Bounding an observable with 2-RDM conditions: 6 electrons in 5 orbitals of 2-azetidinone with its C2–C3 bond stretched to 1.70 Å

2-azetidinone (C₃H₅NO, SMILES O=C1CCN1, with its heavy atoms numbered from the left), with its C2–C3 bond stretched from 1.53 to 1.70 Å. Its heavy atoms lie in the xy plane. Bond lengths in Å: O–C2 1.19. We keep 6 electrons in 5 atom-centred combinations of RHF/6-31G orbitals, and freeze the other 32. They are 1 = pz(O), 2 = pz(C2), 3 = p(O), 4 = sp(C2→C3), 5 = sp(C3→C2).

H = Σ h_pq E_pq + ½ Σ (pq|rs)(E_pq E_rs − δ_qr E_ps), where E_pq = a_p†a_q + b_p†b_q, and a and b annihilate up and down electrons. Our bounds are for this finite model, defined by these rounded integrals, with h_pq = h_qp, (pq|rs) = (qp|rs) = (rs|pq) and all others zero. All energies are in millihartree.
h11 = −2960, h22 = −2238, h33 = −2954, h44 = −2517, h55 = −1847, h12 = −185, h34 = 132, h35 = −15, h45 = −324
(11|11) = 799, (11|22) = 362, (11|33) = 703, (11|44) = 348, (11|55) = 217, (22|22) = 606, (22|33) = 358, (22|44) = 597, (22|55) = 329, (33|33) = 763, (33|44) = 358, (33|55) = 222, (44|44) = 797, (44|55) = 438, (55|55) = 717
(12|12) = 6, (13|13) = 39, (14|14) = 1, (23|23) = 2, (24|24) = 64, (25|25) = 2, (34|34) = 5, (35|35) = 1, (45|45) = 12
(11|12) = −2, (11|34) = −1, (11|35) = −9, (11|45) = −4, (22|12) = −3, (22|34) = 5, (22|35) = 2, (22|45) = −2, (33|12) = −1, (33|34) = −2, (33|35) = −10, (33|45) = −5, (44|12) = −6, (44|34) = 15, (44|45) = 13, (55|12) = −5, (55|34) = 10, (55|35) = −9, (55|45) = 5
(12|34) = −3, (12|35) = 1, (13|15) = −1, (13|24) = −4, (14|23) = −1, (14|24) = −3, (23|24) = 5, (23|25) = 1, (24|25) = 3, (34|35) = −1, (34|45) = 2, (35|45) = 1

We want two-sided bounds on A = E43, the bond order between p(O) and sp(C2→C3), in the lowest singlet. Which conditions matter for it? The variational 2-RDM (two-electron reduced density matrix) lower bound, or bootstrap, is a semidefinite program. Its unknowns are the one- and two-body moments (expectation values), and it minimizes ⟨H⟩ under conditions that the true state meets. The moments that it finds, the minimizer, need not be those of any state. They can be taken real, and averaged over spin rotations and the changes of orbitals' signs that leave H unchanged. We start with the sum rules ⟨N⟩ = 6, ⟨E_pq N⟩ = 6⟨E_pq⟩ and ⟨S²⟩ = 0, and with ⟨O†O⟩ ≥ 0 for every O that removes two electrons (the P condition), adds two (Q) or moves one (G). To bound A, we minimize ⟨A⟩ or ⟨−A⟩ instead, with the ceiling ⟨H⟩ ≤ −10093.93, which is just above the energy of the trial state. At each step we try further conditions, going on to larger ones, up to a limit, if none gains much. We shortlist them by their results, and from that list keep the cheapest that narrows the range at least two thirds as much as the best. Tables also give the gain in the energy bound.

For orbital 1, say, α1 = a1†a1, β1 = b1†b1, α1′ = 1 − α1, n1 = E11, m1 = 2 − n1, q1 = n1 − 1, S1 is its spin, and s1 projects on single occupation. A configuration lists the number of electrons in each orbital. We compare with a trial state, here the lowest singlet eigenvector, at −10093.933. Its main configurations, with their weights rounded down, are 11211 30.2%, 20211 22.3%, 11202 10.2%, 11220 8.6%, 20220 7.4%, 20202 6.6%. Numbers are computed in floating point unless they are called proved. Proved bounds are rounded outwards. Unproved energies and gains can be off by 1 in their last digit, as we round them so that they add up. Working uses the printed numbers, an expectation value given without working uses the unrounded moments, and a 0 may be a small number rounded.

The trial state has ⟨A⟩ = −0.3043. Adding λA to H, made Hermitian, would change its energy by λ⟨A⟩ − ½χλ² to second order, with χ = 0.652 per hartree. So actual states with a small extra energy g can shift ⟨A⟩ by about √(2χg). P, Q and G bound the energy by −10095.649, which is g = 1.719 below the ceiling, and that suggests a range of ±0.0473. Diagonalizing H + λA for all λ shows that actual singlet states within that g shift it by −0.0466 and +0.0480 at most.

Step 1. The range is −0.3505 to −0.2556, a width of 0.0949. We always look at the end that is further from the trial state's value. Here that is the upper end, the minimizer of ⟨−A⟩. We show a few of the moments, rounded, in units of 10⁻⁴. We mostly pick ones that differ a lot from the trial state's, or that A or a test below depends on.
moment | meaning | trial state | minimizer
m3 | holes in p(O) | 1047 | 755
q2 | excess electrons in pz(C2) | −3883 | −3689
q5 | excess electrons in sp(C3→C2) | 551 | 292
S1·S2 | spin correlation of pz(O) and pz(C2) | −3950 | −4064
E43 | an electron from p(O) to sp(C2→C3) | −3043 | −2556
E54 | an electron from sp(C2→C3) to sp(C3→C2) | 9212 | 9342
E53n5 | an electron from p(O) to sp(C3→C2), times electrons in sp(C3→C2) | 1620 | 1364
Against the trial state, the minimizer changes the terms of H that move no electrons by −7.87. Among the others, it saves most on moving an electron from sp(C2→C3) to sp(C3→C2) (−8.85).

In the first two steps we search separately for broken equations ⟨[H, E_pq]⟩ = 0, and may reserve a numbered test for one of them, even if other kinds of test promise more. To find the other numbered tests, we scan thousands of simple inequalities at the minimizer, and pick a few that it breaks, favouring short ones with a large estimated gain.

(1) An eigenstate's energy doesn't change to first order when p(O) is rotated into sp(C3→C2), so ⟨[H, E53]⟩ = 0. We write out the commutator's largest terms, with the moments as plain numbers, and add the others last.
⟨[H, E53]⟩ = ⟨−156 E54 − 330 E43 + 493 E53n5 − 486 E53q1 + 133 E53 − 33 + 80 E53q4 + …⟩ = −156(0.9342) − 330(−0.2556) + 493(0.1364) − 486(0.1296) + 133(0.2554) − 33 + 80(0.1261) + 13.18 ≈ −32.89, which is impossible.

Erdahl's T2 condition is ⟨O†O + OO†⟩ ≥ 0 for any sum O of products of a creator followed by two annihilators. The three-body terms cancel.
(2) This tests the amplitude for moving an electron from pz(O) to pz(C2) with the T2 operators u = b1†a1a2, v = b2†a1a2 and w = b4†a2a4, writing (u,v) for ⟨u†v + vu†⟩.
(u,u) = ⟨α1β1′α2 + α1′β1α2′⟩ = ⟨β1 − α1β1 + α1α2 − β1α2⟩ = 6855 − 4139 + 11 − 2720 = 7
(v,v) = ⟨α1α2β2′ + α1′α2′β2⟩ = ⟨β2 + α1α2 − α1β2 − α2β2⟩ = 3156 + 11 − 2720 − 437 = 10
(w,w) = ⟨α2α4β4′ + α2′α4′β4⟩ = ⟨β4 + α2α4 − α2β4 − α4β4⟩ = 5221 + 1653 − 1486 − 2199 = 3189
(u,v) = ⟨b2†b1 − b2†b1α1 − b2†b1α2⟩ = 4391 − 3317 − 1066 = 8
(u,w) = ⟨a1†b4†b1a4⟩ = 175
(v,w) = ⟨a4†b2†b4a1⟩ = −65
For O = 15u − 9v − w, (O,O) = 225(7) + 81(10) + 3189 − 270(8) − 30(175) + 18(−65) = −3006, which is impossible. The trial state gives 1137.

(3) X = q1 + q2, the electrons in pz(O) and pz(C2) less 2, takes integer values, so X² ≥ X.
⟨X⟩ = ⟨q1 + q2⟩ = 3710 + (−3689) = 21
⟨X²⟩ = ⟨2 − s1 − s2 + 2 q1q2⟩ = 20000 − 5433 − 5437 + 2(−4559) = 12
⟨½X(X − 1)⟩ = ½(12) − ½(21) = −4.5, which is impossible. The trial state gives 3.7.

T1 is like T2, but for products of three annihilators. Braces limit O to some orbitals. Three sets in braces give the orbitals for each of O's three factors. Doublet or quartet limits O to that spin. A triangle inequality says that the probabilities of an occupation pattern on three spin orbitals and of its opposite have a nonnegative sum. The Brillouin conditions are ⟨[H, E_pq]⟩ = 0, which holds in any eigenstate.
A condition's cost is its number of Lagrange multipliers: one for an equation or inequality, and r(r + 1)/2 for each spin block with r rows, which makes 1000 for P, Q and G.
To search for good orbitals for a type of condition, we estimate the gains of many choices for the end that we look at, solve with up to three of the most promising, and list the best for that end. Other candidates may just take the orbitals of a numbered test. In all we solve with 11 conditions, and list 8.
condition | cost | energy gain | least ⟨A⟩ | greatest ⟨A⟩ | width
(2) alone | 1 | 0.088 | −0.3497 | −0.2574 | 0.0923
(1) alone | 1 | 0.000 | −0.3241 | −0.2831 | 0.0410
(3) alone | 1 | 0.036 | −0.3501 | −0.2560 | 0.0941
(2) with any coefficients | 6 | 0.090 | −0.3497 | −0.2576 | 0.0921
Brillouin conditions | 10 | 0.000 | −0.3179 | −0.2888 | 0.0291
quartet T2 on {1,2,4} | 45 | 0.109 | −0.3495 | −0.2578 | 0.0917
doublet T1 on {5}{1,2,4}{2,3,4,5} | 153 | 0.642 | −0.3424 | −0.2674 | 0.0750
all triangle inequalities | 240 | 0.000 | −0.3505 | −0.2556 | 0.0949
The Brillouin conditions close 0% of the energy gap, but 69% of the range. We keep (1) alone.

Step 2. We look at the upper end, the minimizer of ⟨−A⟩. The unit is now 10⁻⁵.
moment | meaning | trial state | minimizer
q2 | excess electrons in pz(C2) | −38830 | −34780
S1·S2 | spin correlation of pz(O) and pz(C2) | −39496 | −41821
S2·S4 | spin correlation of pz(C2) and sp(C2→C3) | 1463 | 2632
E21 | an electron from pz(O) to pz(C2) | 87484 | 88453
E43 | an electron from p(O) to sp(C2→C3) | −30431 | −28315

(4) An eigenstate's energy doesn't change to first order when pz(C2) is rotated into pz(O), so ⟨[H, E12]⟩ = 0.
⟨[H, E12]⟩ = ⟨−425 E21m1 + 199 q1 − 199 q2 − 232 E21n2 − 63 E41E24 − 345 E21m3 − 249 E21q4 + …⟩ = −425(0.22515) + 199(0.3497) − 199(−0.3478) − 232(0.22401) − 63(−0.47565) − 345(0.07174) − 249(0.02786) + (−11.398) ≈ −21.976, which is impossible.

(5) This tests the spins and occupations of pz(O), pz(C2) and sp(C2→C3) with the T2 operators u = b1†a1a2 and v = b4†a2a4.
(u,u) = ⟨α1β1′α2 + α1′β1α2′⟩ = ⟨β1 − α1β1 + α1α2 − β1α2⟩ = 67485 − 39548 + 95 − 27976 = 56
(v,v) = ⟨α2α4β4′ + α2′α4′β4⟩ = ⟨β4 + α2α4 − α2β4 − α4β4⟩ = 51983 + 17143 − 15388 − 21304 = 32434
(u,v) = ⟨a1†b4†b1a4⟩ = 1823
For O = 18u − v, (O,O) = 324(56) + 32434 − 36(1823) = −15050, which is impossible. The trial state gives 13956.

T2′ extends T2 by letting each of its two squares add its own single annihilators, on any of the same orbitals, to O. We can ask that a few orbitals have a positive reduced density matrix, with only the electron numbers and spins that the other orbitals can complete. Its higher moments are new unknowns, shared with any other condition on those orbitals. The stability condition is ⟨[O†, [H, O]]⟩ ≥ 0 for every combination O of the E_pq, which keeps N and S and so can't lower the energy.
We solve with 12 conditions, and list 8.
condition | cost | energy gain | least ⟨A⟩ | greatest ⟨A⟩ | width
(4) alone | 1 | 0.000 | −0.3218 | −0.2852 | 0.0366
(5) with any coefficients | 3 | 0.001 | −0.3241 | −0.2838 | 0.0403
Brillouin conditions | 10 | 0.000 | −0.3179 | −0.2888 | 0.0291
T2′ on {4}†{1}{2} | 37 | 0.014 | −0.3241 | −0.2836 | 0.0405
T2′ on {1,2} | 81 | 0.001 | −0.3241 | −0.2831 | 0.0410
density matrix of {1,2,4} | 91 | 0.869 | −0.3192 | −0.2908 | 0.0284
all triangle inequalities | 240 | 0.000 | −0.3241 | −0.2831 | 0.0410
stability condition | 325 | 0.000 | −0.3241 | −0.2831 | 0.0410
We keep the Brillouin conditions.

Step 3. We look at the upper end, the minimizer of ⟨−A⟩. The unit is now 10⁻⁴.
moment | meaning | trial state | minimizer
S1·S2 | spin correlation of pz(O) and pz(C2) | −3950 | −4116
S1·S5 | spin correlation of pz(O) and sp(C3→C2) | 140 | 252
S2·S5 | spin correlation of pz(C2) and sp(C3→C2) | −149 | −259
E43 | an electron from p(O) to sp(C2→C3) | −3043 | −2888
E54 | an electron from sp(C2→C3) to sp(C3→C2) | 9212 | 9239

(6) This tests the amplitude for moving two electrons from pz(O) and sp(C2→C3) to pz(C2) and sp(C3→C2) with the T1 operators u = a1a2b4, v = a1b2a4 and w = a2b2a5.
(u,u) = ⟨α1α2β4 + α1′α2′β4′⟩ = ⟨1 − α1 − α2 − β4 + α1α2 + α1β4 + α2β4⟩ = 8
(v,v) = ⟨α1β2α4 + α1′β2′α4′⟩ = ⟨1 − α1 − β2 − α4 + α1β2 + α1α4 + β2α4⟩ = 2578
(w,w) = ⟨α2β2α5 + α2′β2′α5′⟩ = ⟨1 − α2 − β2 − α5 + α2β2 + α2α5 + β2α5⟩ = 2243
(u,v) = ⟨−a2†b4†b2a4⟩ = 169
(u,w) = ⟨a5†b2†b4a1⟩ = 110
(v,w) = ⟨a2†a5†a4a1⟩ = 2096
For O = 18u − 2v + w, (O,O) = 324(8) + 4(2578) + 2243 − 72(169) + 36(110) − 4(2096) = −1445, which is impossible. The trial state gives 1820.

(7) This tests the amplitude for moving two electrons from pz(C2) to sp(C2→C3) and sp(C3→C2) with the T2 operators u = a4†a1a2, v = b2†a1b5 and w = b4†a1b2.
(u,u) = ⟨α1α2α4′ + α1′α2′α4⟩ = ⟨α4 + α1α2 − α1α4 − α2α4⟩ = 5205 + 9 − 3566 − 1642 = 6
(v,v) = ⟨α1β2′β5 + α1′β2β5′⟩ = ⟨β2 − α1β2 + α1β5 − β2β5⟩ = 3143 − 2753 + 3475 − 1603 = 2262
(w,w) = ⟨α1β2β4′ + α1′β2′β4⟩ = ⟨β4 + α1β2 − α1β4 − β2β4⟩ = 5205 + 2753 − 3741 − 1642 = 2575
(u,v) = ⟨a4†b5†b2a2⟩ = −103
(u,w) = ⟨a2†b4†b2a4⟩ = −169
(v,w) = 0
For O = 19u + v + w, (O,O) = 361(6) + 2262 + 2575 + 38(−103) + 38(−169) + 2(0) = −3333, which is impossible. The trial state gives 2660.

We solve with 11 conditions, and list 6.
condition | cost | energy gain | least ⟨A⟩ | greatest ⟨A⟩ | width
density matrix of {1,2,4} | 91 | 0.870 | −0.3148 | −0.2943 | 0.0205
(6) for every choice of orbitals | 120 | 0.000 | −0.3179 | −0.2892 | 0.0287
(7) for every choice of orbitals | 120 | 0.074 | −0.3179 | −0.2899 | 0.0280
T1 on {2,5}{1,2,4}{1,4,5} | 181 | 0.549 | −0.3160 | −0.2919 | 0.0241
all triangle inequalities | 240 | 0.000 | −0.3179 | −0.2888 | 0.0291
quartet T2 on {1,2,4,5} | 300 | 0.779 | −0.3156 | −0.2945 | 0.0211
We keep the density matrix of {1,2,4}.

Step 4. We look at the lower end, the minimizer of ⟨A⟩.
moment | meaning | trial state | minimizer
m3 | holes in p(O) | 1047 | 1181
m3q5 | holes in p(O) times excess electrons in sp(C3→C2) | 453 | 491
S3·S5 | spin correlation of p(O) and sp(C3→C2) | −444 | −505
E43 | an electron from p(O) to sp(C2→C3) | −3043 | −3148
E53E34 | electrons from p(O) to sp(C3→C2) and from sp(C2→C3) to p(O) | −504 | −583

(8) This tests the amplitude for moving an electron from sp(C2→C3) to sp(C3→C2) with the T1 operators u = a3a5b5, v = a3a4b5 and w = a4a5b5.
(u,u) = ⟨α3α5β5 + α3′α5′β5′⟩ = ⟨α3′ − α3′α5 − α3′β5 + α5β5⟩ = 2006
(v,v) = ⟨α3α4β5 + α3′α4′β5′⟩ = ⟨α3′ − α3′α4 − α3′β5 + α4β5⟩ = 3047
(w,w) = ⟨α4α5β5 + α4′α5′β5′⟩ = ⟨1 − α4 − α5 − β5 + α4α5 + α4β5 + α5β5⟩ = 247
(u,v) = ⟨−a5†a4α3′ + a5†a4β5⟩ = 2476
(u,w) = ⟨−a4†a3 + a4†a3α5 + a4†a3β5⟩ = −658
(v,w) = ⟨a5†a3 − a5†a3α4 − a5†a3β5⟩ = −822
For O = 8u − 7v − 2w, (O,O) = 64(2006) + 49(3047) + 4(247) − 112(2476) − 32(−658) + 28(−822) = −597, which is impossible. The trial state gives 212.

We solve with 10 conditions, and list 5.
condition | cost | energy gain | least ⟨A⟩ | greatest ⟨A⟩ | width
T1 on {3,4,5} | 37 | 0.176 | −0.3135 | −0.2956 | 0.0179
T2′ on {4,5} | 81 | 0.000 | −0.3148 | −0.2943 | 0.0205
stability condition | 325 | 0.000 | −0.3148 | −0.2943 | 0.0205
quartet T2 on {2,4,5}†{1,3,4,5}{2,3,4,5} | 465 | 0.395 | −0.3121 | −0.2975 | 0.0146
density matrix of {1,2,4,5} | 475 | 0.722 | −0.3087 | −0.3011 | 0.0076
We keep the density matrix of {1,2,4,5}.

For comparison, we add whole conditions to P, Q and G in place of ours.
condition | cost | energy gap | width | width with the Brillouin conditions too
all of T1 | 875 | 0.218 | 0.0340 | 0.0100
all of T2′ | 10455 | 0.007 | 0.0074 | 0.0021

For the conditions that we kept, the Lagrange multipliers write A and −A as constants plus terms with nonnegative expectation values (sum-of-squares certificates, too long to print). Rounding them and the trial state, checking in exact arithmetic and rounding the result outwards proves −0.3087 ≤ ⟨A⟩ ≤ −0.3010.